Proving Temple's hypothesis for ¹A₁, ³B₂ and ¹B₂ in He₃⁴⁺ beside a charge −1/2 (square, R = 1.25 bohr)

Two electrons move in the continuum around fixed point charges: He(1), He(2), He(3) and X go round a square of side R, where R = 1.25. In atomic units Ĥ = h₁ + h₂ + 1/r₁₂, with h = −∇²/2 − 2/r_He(1) − 2/r_He(2) − 2/r_He(3) + (1/2)/r_X. Energies omit the Coulomb energy among the centres, −2·1/1.25 + 2·4/1.25 − 1/1.768 + 4/1.768 ≈ 6.497. The point group is C2v, with He(1) at (0, 0.88, −0.20), He(2) at (0, 0, 0.68), He(3) at (0, −0.88, −0.20) and X at (0, 0, −1.09). In each of the sectors ¹A₁ (totally symmetric), ³B₂ (transforming like y) and ¹B₂, the levels are E₀ ≤ E₁ ≤ …, with each multiplet counted once. How much repulsion must a bound on E₁ keep for Temple's inequality to bound E₀?

Bounds are rounded outwards (lower ones and ρ down, upper ones up). Gaps and widths come from the printed numbers, and the gaps are rounded up.

For a normalized ψ of K symmetrized correlated Gaussians, λ = ⟨Ĥ⟩ is an upper bound and r = (Ĥ − λ)ψ is the residual. If λ < ρ ≤ E₁, then (Ĥ − E₀)(Ĥ − ρ) ≥ 0, which gives Temple's E₀ ≥ λ − ‖r‖²/(ρ − λ). Even with half its kinetic energy, h is certified to stay above −7.6. So with T the electrons' kinetic energy and any s > 0, Ĥ + c ≥ (T + s)/2 for c = 15.2 + s/2. Dividing the product by Ĥ + c discounts the residual's short wavelengths, and gives the weighted bound E₀ ≥ λ − μ(ρ + c)/(ρ − λ) for a certified μ ≥ 2⟨r|(T + s)⁻¹|r⟩. Both norms are rounded up far enough to cover the rounding of λ.

The states of h below −0.69 are counted by the eigenvalues above 1 of its Birman–Schwinger kernel. Expanding that in 2024 Sturmians, with a bound on the rest, shows that eigenvalue number 31 is at most 0.976, so there are only 30: 13×a₁ + 7×b₂ + 7×b₁ + 3×a₂. Gaussian orbitals |i⟩ approximate those, and 2×b₂ + 4×a₁ + a₂ + 2×b₁ more, marked °, allow for correlation. Bounds on their residuals prove h ≥ Σ eᵢ|i⟩⟨i| − 0.69(1 − P), where P projects on all 39. These are the main ones used below, with their radius about the centre of |charge|, their mean inverse distance from each kind of centre (which shows where they sit) and their e:

orbital | √⟨r²⟩ | ⟨1/r_He(1)⟩ | ⟨1/r_He(2)⟩ | ⟨1/r_X⟩ | e
1a₁ | 0.920 | 1.07 | 1.70 | 0.70 | −5.243
1b₂ | 1.17 | 1.41 | 0.82 | 0.73 | −4.005
2a₁ | 1.19 | 1.08 | 1.45 | 0.73 | −3.521
3a₁ | 2.0 | 0.62 | 0.76 | 0.49 | −2.170
2b₂ | 2.0 | 0.65 | 0.69 | 0.49 | −1.861
3b₂ | 2.6 | 0.53 | 0.46 | 0.45 | −1.579
5a₁ | 2.4 | 0.50 | 0.57 | 0.56 | −1.513
6a₁ | 2.7 | 0.46 | 0.54 | 0.42 | −1.475
7b₂ | 4.7 | 0.30 | 0.28 | 0.27 | −0.887
9b₂° | 2.5 | 0.92 | 0.73 | 0.56 | −0.320
16a₁° | 2.7 | 0.82 | 1.02 | 0.61 | −0.200

Without repulsion a configuration has its bare energy, the sum of its e. A state with an electron outside P is only known to lie above −5.243 − 0.69 = −5.933, a ceiling on every bound from these orbitals. Bazley's projection restores part of the repulsion: by Cauchy–Schwarz, 1/r₁₂ is at least the operator that is (Q r₁₂ Q)⁻¹ on a set Q of configurations and 0 elsewhere, so that replacement lowers every level. A bound is set either by an eigenvalue of the matrix inside Q or by something left outside. Q starts from the lowest two configurations. Each later step adds the lowest one outside if that holds the bound down, and otherwise the one that gains most at that step. The first few give a certificate: with their bare energies D on a diagonal and a rounded matrix M ≥ Q r₁₂ Q, completing squares in D + M⁻¹ − x leaves as many negative ones as there are eigenvalues below x. That is done with the exact M⁻¹ and shown rounded, without terms under 0.0005, and rounding M and x can leave it a little below the table's row for the same configurations. The conclusions use each table's last row, and not these short certificates. Each table also shows how far below λ the two bounds on E₀ fall with that ρ, rounded up.

¹A₁ has 17·18/2 (a₁⊗a₁) + 9·10/2 (b₂⊗b₂) + 9·10/2 (b₁⊗b₁) + 4·5/2 (a₂⊗a₂) = 253 configurations. With K = 256 (59 s), λ = −9.4155720, ‖r‖² = 0.121, s = 2, c = 16.2 and μ = 6.52×10⁻⁶.

added to Q | its bare energy | ρ set by | ρ | ρ − λ | Temple gap | weighted gap
nothing |  | 1a₁ 2a₁ | −8.764 | 0.6515720 | 0.186 | 0.0000745
(1a₁)² | −5.243 − 5.243 = −10.486 | 1a₁ 2a₁ | −8.764 | 0.6515720 | 0.186 | 0.0000745
1a₁ 2a₁ | −5.243 − 3.521 = −8.764 | (1b₂)² | −8.010 | 1.4055720 | 0.0861 | 0.0000380
(1b₂)² | −4.005 − 4.005 = −8.010 | Q's matrix | −7.885 | 1.5305720 | 0.0791 | 0.0000355
1a₁ 6a₁ | −5.243 − 1.475 = −6.718 | Q's matrix | −7.875 | 1.5405720 | 0.0786 | 0.0000353
1a₁ 16a₁° | −5.243 − 0.200 = −5.443 | Q's matrix | −7.865 | 1.5505720 | 0.0781 | 0.0000351
1a₁ 5a₁ | −5.243 − 1.513 = −6.756 | Q's matrix | −7.857 | 1.5585720 | 0.0777 | 0.0000350
all 253 |  | Q's matrix | −7.773 | 1.6425720 | 0.0737 | 0.0000335

Dropping the repulsion already gives ρ > λ. For the first three, with x = −7.886:

rows of M | rows of M⁻¹, to four decimals | diagonal of D + M⁻¹ − x
1.128  −0.178  0.236 | 0.9299  0.1083  −0.1258 | −1.6701
−0.178  1.171  −0.308 | 0.1083  0.9161  0.1735 | 0.0381
0.236  −0.308  1.479 | −0.1258  0.1735  0.7323 | 0.6083

The quadratic form is about −1.670(v₁ − 0.065v₂ + 0.075v₃)² + 0.618(v₃ + 0.268v₂)² + 0.0008v₂². Outside Q nothing is below 1a₁ 3a₁ at −7.413, so E₁ ≥ −7.886, against the table's −7.885.

³B₂ has 17·9 (a₁⊗b₂) + 9·4 (b₁⊗a₂) = 189 configurations. With K = 256 (50 s), λ = −8.5592247, ‖r‖² = 0.112, s = 5, c = 17.7 and μ = 4.78×10⁻⁶.

added to Q | its bare energy | ρ set by | ρ | ρ − λ | Temple gap | weighted gap
nothing |  | 1b₂ 2a₁ | −7.526 | 1.0332247 | 0.109 | 0.0000471
1a₁ 1b₂ | −5.243 − 4.005 = −9.248 | 1b₂ 2a₁ | −7.526 | 1.0332247 | 0.109 | 0.0000471
1b₂ 2a₁ | −4.005 − 3.521 = −7.526 | 1a₁ 2b₂ | −7.104 | 1.4552247 | 0.0770 | 0.0000349
1a₁ 2b₂ | −5.243 − 1.861 = −7.104 | Q's matrix | −6.950 | 1.6092247 | 0.0696 | 0.0000320
2a₁ 3b₂ | −3.521 − 1.579 = −5.100 | Q's matrix | −6.942 | 1.6172247 | 0.0693 | 0.0000318
2a₁ 9b₂° | −3.521 − 0.320 = −3.841 | Q's matrix | −6.936 | 1.6232247 | 0.0690 | 0.0000317
2a₁ 7b₂ | −3.521 − 0.887 = −4.408 | Q's matrix | −6.931 | 1.6282247 | 0.0688 | 0.0000317
all 189 |  | Q's matrix | −6.901 | 1.6582247 | 0.0676 | 0.0000312

Dropping the repulsion already gives ρ > λ. For the first three, with x = −6.951:

rows of M | rows of M⁻¹, to four decimals | diagonal of D + M⁻¹ − x
1.630  −0.181  −0.039 | 0.6209  0.0639  0.0130 | −1.6761
−0.181  1.763  −0.020 | 0.0639  0.5739  0.0071 | −0.0011
−0.039  −0.020  1.955 | 0.0130  0.0071  0.5118 | 0.3588

The quadratic form is about −1.676(v₁ − 0.038v₂ − 0.008v₃)² + 0.359(v₃ + 0.021v₂)² + 0.0011v₂². Outside Q nothing is below 1a₁ 3b₂ at −6.822, so E₁ ≥ −6.951, against the table's −6.950.

¹B₂ has 17·9 (a₁⊗b₂) + 9·4 (b₁⊗a₂) = 189 configurations. With K = 256 (54 s), λ = −8.2100826, ‖r‖² = 0.131, s = 5, c = 17.7 and μ = 7.43×10⁻⁶.

added to Q | its bare energy | ρ set by | ρ | ρ − λ | Temple gap | weighted gap
nothing |  | 1b₂ 2a₁ | −7.526 | 0.6840826 | 0.192 | 0.0001106
1a₁ 1b₂ | −5.243 − 4.005 = −9.248 | 1b₂ 2a₁ | −7.526 | 0.6840826 | 0.192 | 0.0001106
1b₂ 2a₁ | −4.005 − 3.521 = −7.526 | 1a₁ 2b₂ | −7.104 | 1.1060826 | 0.119 | 0.0000712
1a₁ 2b₂ | −5.243 − 1.861 = −7.104 | 1a₁ 3b₂ | −6.822 | 1.3880826 | 0.0944 | 0.0000583
1a₁ 3b₂ | −5.243 − 1.579 = −6.822 | Q's matrix | −6.755 | 1.4550826 | 0.0901 | 0.0000559
2a₁ 2b₂ | −3.521 − 1.861 = −5.382 | Q's matrix | −6.746 | 1.4640826 | 0.0895 | 0.0000556
1b₂ 6a₁ | −4.005 − 1.475 = −5.480 | Q's matrix | −6.741 | 1.4690826 | 0.0892 | 0.0000555
all 189 |  | Q's matrix | −6.686 | 1.5240826 | 0.0860 | 0.0000537

Dropping the repulsion already gives ρ > λ. For the first three, with x = −6.756:

rows of M | rows of M⁻¹, to four decimals | diagonal of D + M⁻¹ − x
1.158  −0.255  0.019 | 0.9020  0.1754  0.0125 | −1.5900
−0.255  1.328  −0.234 | 0.1754  0.8037  0.0963 | 0.0337
0.019  −0.234  1.919 | 0.0125  0.0963  0.5327 | 0.1847

The quadratic form is about −1.590(v₁ − 0.110v₂ − 0.008v₃)² + 0.185(v₃ + 0.528v₂)² + 0.0014v₂². Outside Q nothing is below 1a₁ 3b₂ at −6.822, so E₁ ≥ −6.822.

Below, E₀ is enclosed by λ and the smallest gap. Separate Ritz calculations bound E₁ from above. The width of E₀'s enclosure is given relative to the ionization energy (the ion's ground energy, from a separate trial function, less this level's upper bound: −5.239 + 9.415 = 4.176 for ¹A₁, −5.239 + 8.559 = 3.320 for ³B₂, −5.239 + 8.210 = 2.971 for ¹B₂).

sector | leading configurations of E₀ → E₁ (uncertified) | E₀ | width | E₁ | E₁ − E₀
¹A₁ | (1a₁)² (96%) → 1a₁ 2a₁ (84%) | [−9.4156055, −9.4155720] | 0.00080% | [−7.773, −7.700] | [1.642, 1.716]
³B₂ | 1a₁ 1b₂ (99%) → 1b₂ 2a₁ (99%) | [−8.5592559, −8.5592247] | 0.00094% | [−6.901, −6.876] | [1.658, 1.684]
¹B₂ | 1a₁ 1b₂ (96%) → 1b₂ 2a₁ (48%) | [−8.2101363, −8.2100826] | 0.0018% | [−6.686, −6.639] | [1.524, 1.572]

The second Ritz value of ψ's Gaussians, −6.874 in ³B₂ and −6.588 in ¹B₂, is above E₁ and would be a false ρ. The lowest triplet is ³B₂, as the same methods give ³A₁ ≥ −8.051, ³B₁ ≥ −7.159 and ³A₂ ≥ −6.414.